A separable force with a repulsive part

(a) An s wave u(r), with u(0) = 0, has the energy ∫u′² − g(∫Au)² + h(∫Bu)², where A = e^(−r) + e^(−2r), B = e^(−4r), g = 12 and h = 100. Enclose its lowest energy E₀.
(b) As in (a), with g = 20.
(c) As in (a), with g = 36.

Bounds are rounded outwards (lower ones down, upper ones up), and the test's values are rounded towards 1. Gaps and percentages come from the rounded numbers as printed.

(a) Dropping both positive terms, E₀ ≥ −g∫A² = −12(1/2 + 1/3 + 1/3 + 1/4) = −17. To keep the kinetic energy, let [·, ·] be the form of the inverse of κ² − d²/dr², so that [e^(−ar), e^(−br)] = 1/((a + b)(a + κ)(b + κ)). By Cauchy–Schwarz, E₀ ≥ −κ² exactly when g([A, A] − [A, B]²/(1/h + [B, B])) ≤ 1.

Without the repulsion, κ = 3 passes, as g[A, A] = 12(1/32 + 1/60 + 1/60 + 1/100) = 179/200 ≤ 1. So E₀ ≥ −9.

At κ = 5/2, [A, A] = 2/49 + 4/189 + 4/189 + 1/81 = 379/3969, [A, B] = 4/455 + 2/351 = 178/12285 and [B, B] = 1/338. The test gives 12(379/3969 − (178/12285)²/(219/16900)) ≤ 0.952, so E₀ ≥ −25/4.

At κ = 7/3, [A, A] = 9/200 + 3/130 + 3/130 + 9/676 = 3531/33800, [A, B] = 9/950 + 3/494 = 96/6175 and [B, B] = 9/2888. The test gives 12(3531/33800 − (96/6175)²/(947/72200)) ≥ 1.032, so E₀ < −49/9.

So −6.25 ≤ E₀ ≤ −5.44, a gap of 14% of the binding energy. Numerically (uncertified) E₀ ≈ −5.749. On the same scale the lower bounds −17.00, −9.00 and −6.25 miss it by 196%, 57% and 8.7%, and the upper by 5.4%.

(b) Dropping both positive terms, E₀ ≥ −g∫A² = −20(1/2 + 1/3 + 1/3 + 1/4) = −85/3.

Without the repulsion, κ = 4 passes, as g[A, A] = 20(1/50 + 1/90 + 1/90 + 1/144) = 59/60 ≤ 1. So E₀ ≥ −16.

At κ = 11/3, [A, A] = 9/392 + 3/238 + 3/238 + 9/1156 = 6339/113288, [A, B] = 9/1610 + 3/782 = 129/13685 and [B, B] = 9/4232. The test gives 20(6339/113288 − (129/13685)²/(1283/105800)) ≤ 0.973, so E₀ ≥ −121/9.

At κ = 7/2, [A, A] = 2/81 + 4/297 + 4/297 + 1/121 = 587/9801, [A, B] = 4/675 + 2/495 = 74/7425 and [B, B] = 1/450. The test gives 20(587/9801 − (74/7425)²/(11/900)) ≥ 1.035, so E₀ < −49/4.

So −13.45 ≤ E₀ ≤ −12.25, a gap of 9.3% of the binding energy. Numerically (uncertified) E₀ ≈ −12.901. On the same scale the lower bounds −28.34, −16.00 and −13.45 miss it by 120%, 24% and 4.3%, and the upper by 5.0%.

(c) Dropping both positive terms, E₀ ≥ −g∫A² = −36(1/2 + 1/3 + 1/3 + 1/4) = −51.

Without the repulsion, κ = 6 passes, as g[A, A] = 36(1/98 + 1/168 + 1/168 + 1/256) = 2937/3136 ≤ 1. So E₀ ≥ −36.

At κ = 11/2, [A, A] = 2/169 + 4/585 + 4/585 + 1/225 = 1139/38025, [A, B] = 4/1235 + 2/855 = 62/11115 and [B, B] = 1/722. The test gives 36(1139/38025 − (62/11115)²/(411/36100)) ≤ 0.98, so E₀ ≥ −121/4.

At κ = 5, [A, A] = 1/72 + 1/126 + 1/126 + 1/196 = 41/1176, [A, B] = 1/270 + 1/378 = 2/315 and [B, B] = 1/648. The test gives 36(41/1176 − (2/315)²/(187/16200)) ≥ 1.12, so E₀ < −25.

So −30.3 ≤ E₀ ≤ −25.0, a gap of 18% of the binding energy. Numerically (uncertified) E₀ ≈ −29.45. On the same scale the lower bounds −51.0, −36.0 and −30.3 miss it by 73%, 22% and 2.9%, and the upper by 15%.